Shifting the density of three strictly correlated atoms on 6 sites of a simple cubic lattice

A finite lattice model has three atoms, at most one per site. The sites are A (0,1,0), B (0,2,0), C (1,2,0), D (0,0,1), E (0,1,1), F (0,0,2). The soft-core pair energy 100/(1 + r⁶/27) is rounded to w = 96, 77, 50, 18, 11, 5, 4 at squared distances r² = 1, 2, 3, 5, 6, 8, 9. For 0 ≤ x ≤ 0.8 the mean occupations are ρ = A 0.2 + x, B 0.3, C 0.1 + x, D 0.9 − x, E 0.5, F 1 − x. A plan is a mixture of configurations (lists of occupied sites) with these means, and V(x) is the least mean repulsion of any plan.

The pair energies are
   B  C  D  E  F
A 96 77 77 96 18
B    96 18 77  5
C       11 50  4
D          96 96
E             77

Lower bounds. For a potential u on the sites, let c be the least of repulsion minus summed u over the 20 configurations. Averaging over a plan gives V(x) ≥ c + Σ u_i ρ_i(x), a line of slope u_A + u_C − u_D − u_F. Each u below is optimal at the stated x, and a configuration that attains c is in brackets.
1. At x = 0, u = (80, 8, 0, 158, 158, 112) has c = 191 − 350 = −159 (ADF) and Σuρ = 351.6 − 190x, so V ≥ 192.6 − 190x.
2. At x = 0.8, u = (210, 170, 150, 66, 124, 0) has c = 269 − 530 = −261 (ABC) and Σuρ = 229.4 + 294x, so V ≥ −31.6 + 294x.
3. Lines 1 and 2 cross at x ≈ 0.46, where u = (132, 52, 32, 66, 124, 0) has c = 119 − 184 = −65 (ABF) and Σuρ = 166.6 + 98x, so V ≥ 101.6 + 98x.
4. Lines 1 and 3 cross at x ≈ 0.32, where u = (92, 20, 0, 92, 92, 34) has c = 119 − 146 = −27 (ABF) and Σuρ = 187.2 − 34x, so V ≥ 160.2 − 34x.
5. Lines 2 and 3 cross at x ≈ 0.68, where u = (132, 92, 72, 66, 124, 0) has c = 119 − 224 = −105 (ABF) and Σuρ = 182.6 + 138x, so V ≥ 77.6 + 138x.
6. Lines 1 and 4 cross at x ≈ 0.21, where u = (80, 8, 0, 92, 92, 46) has c = 99 − 126 = −27 (ACF) and Σuρ = 193.2 − 58x, so V ≥ 166.2 − 58x.
7. Lines 3 and 4 cross at x ≈ 0.44, where u = (100, 20, 0, 92, 92, 26) has c = 119 − 146 = −27 (ABF) and Σuρ = 180.8 − 18x, so V ≥ 153.8 − 18x.

Upper bounds. At both ends, and wherever the highest line changes, a plan attains it:
x = 0: 0.4 DEF + 0.3 BDF + 0.1 ADF + 0.1 AEF + 0.1 CDF costs 0.4·269 + 0.3·119 + 0.1·191 + 0.1·191 + 0.1·111 = 192.6.
Lines 1 and 6, x = 26.4/132 = 0.2: 0.3 AEF + 0.3 BDF + 0.2 CDE + 0.1 ADF + 0.1 CDF costs 0.3·191 + 0.3·119 + 0.2·157 + 0.1·191 + 0.1·111 = 154.6.
Lines 6 and 4, x = 6/24 = 0.25: 0.3 BDF + 0.25 AEF + 0.25 CDE + 0.1 ACF + 0.1 ADF costs 0.3·119 + 0.25·191 + 0.25·157 + 0.1·99 + 0.1·191 = 151.7.
Lines 4 and 7, x = 6.4/16 = 0.4: 0.4 CDE + 0.3 ABF + 0.1 ACF + 0.1 ADF + 0.1 AEF costs 0.4·157 + 0.3·119 + 0.1·99 + 0.1·191 + 0.1·191 = 146.6.
Lines 7 and 3, x = 52.2/116 = 0.45: 0.35 CDE + 0.3 ABF + 0.15 AEF + 0.1 ACD + 0.1 ACF costs 0.35·157 + 0.3·119 + 0.15·191 + 0.1·165 + 0.1·99 = 145.7.
Lines 3 and 5, x = 24/40 = 0.6: 0.3 ABF + 0.3 ACE + 0.2 CDE + 0.1 ACD + 0.1 ACF costs 0.3·119 + 0.3·223 + 0.2·157 + 0.1·165 + 0.1·99 = 160.4.
Lines 5 and 2, x = 109.2/156 = 0.7: 0.5 ACE + 0.2 ABF + 0.1 ACD + 0.1 ACF + 0.1 BCD costs 0.5·223 + 0.2·119 + 0.1·165 + 0.1·99 + 0.1·125 = 174.2.
x = 0.8: 0.5 ACE + 0.2 ABC + 0.1 ABF + 0.1 ACD + 0.1 ACF costs 0.5·223 + 0.2·269 + 0.1·119 + 0.1·165 + 0.1·99 = 203.6.
Mixing neighbouring plans attains it in between, so V is exact throughout. Its greatest sag below its end-to-end chord is 53.09, and relative to that the largest gap was 80% with 2 lines, 32% with 3, 6.0% with 4, 1.9% with 5 and 1.3% with 6.

At a kink two potentials are optimal, so their difference stops a combination of counts n from fluctuating:
x | slope | in every optimal plan
0.2 | −190 → −58 | n(ABC) = 1
0.25 | −58 → −34 | n(AB) − n(F) = 0
0.4 | −34 → −18 | n(A) − n(F) = 0
0.45 | −18 → 98 | n(DF) = 1
0.6 | 98 → 138 | n(BC) = 1
0.7 | 138 → 294 | n(ABC) = 2
For any bias b between 138 and 294, V(x) − bx is least at x = 0.7.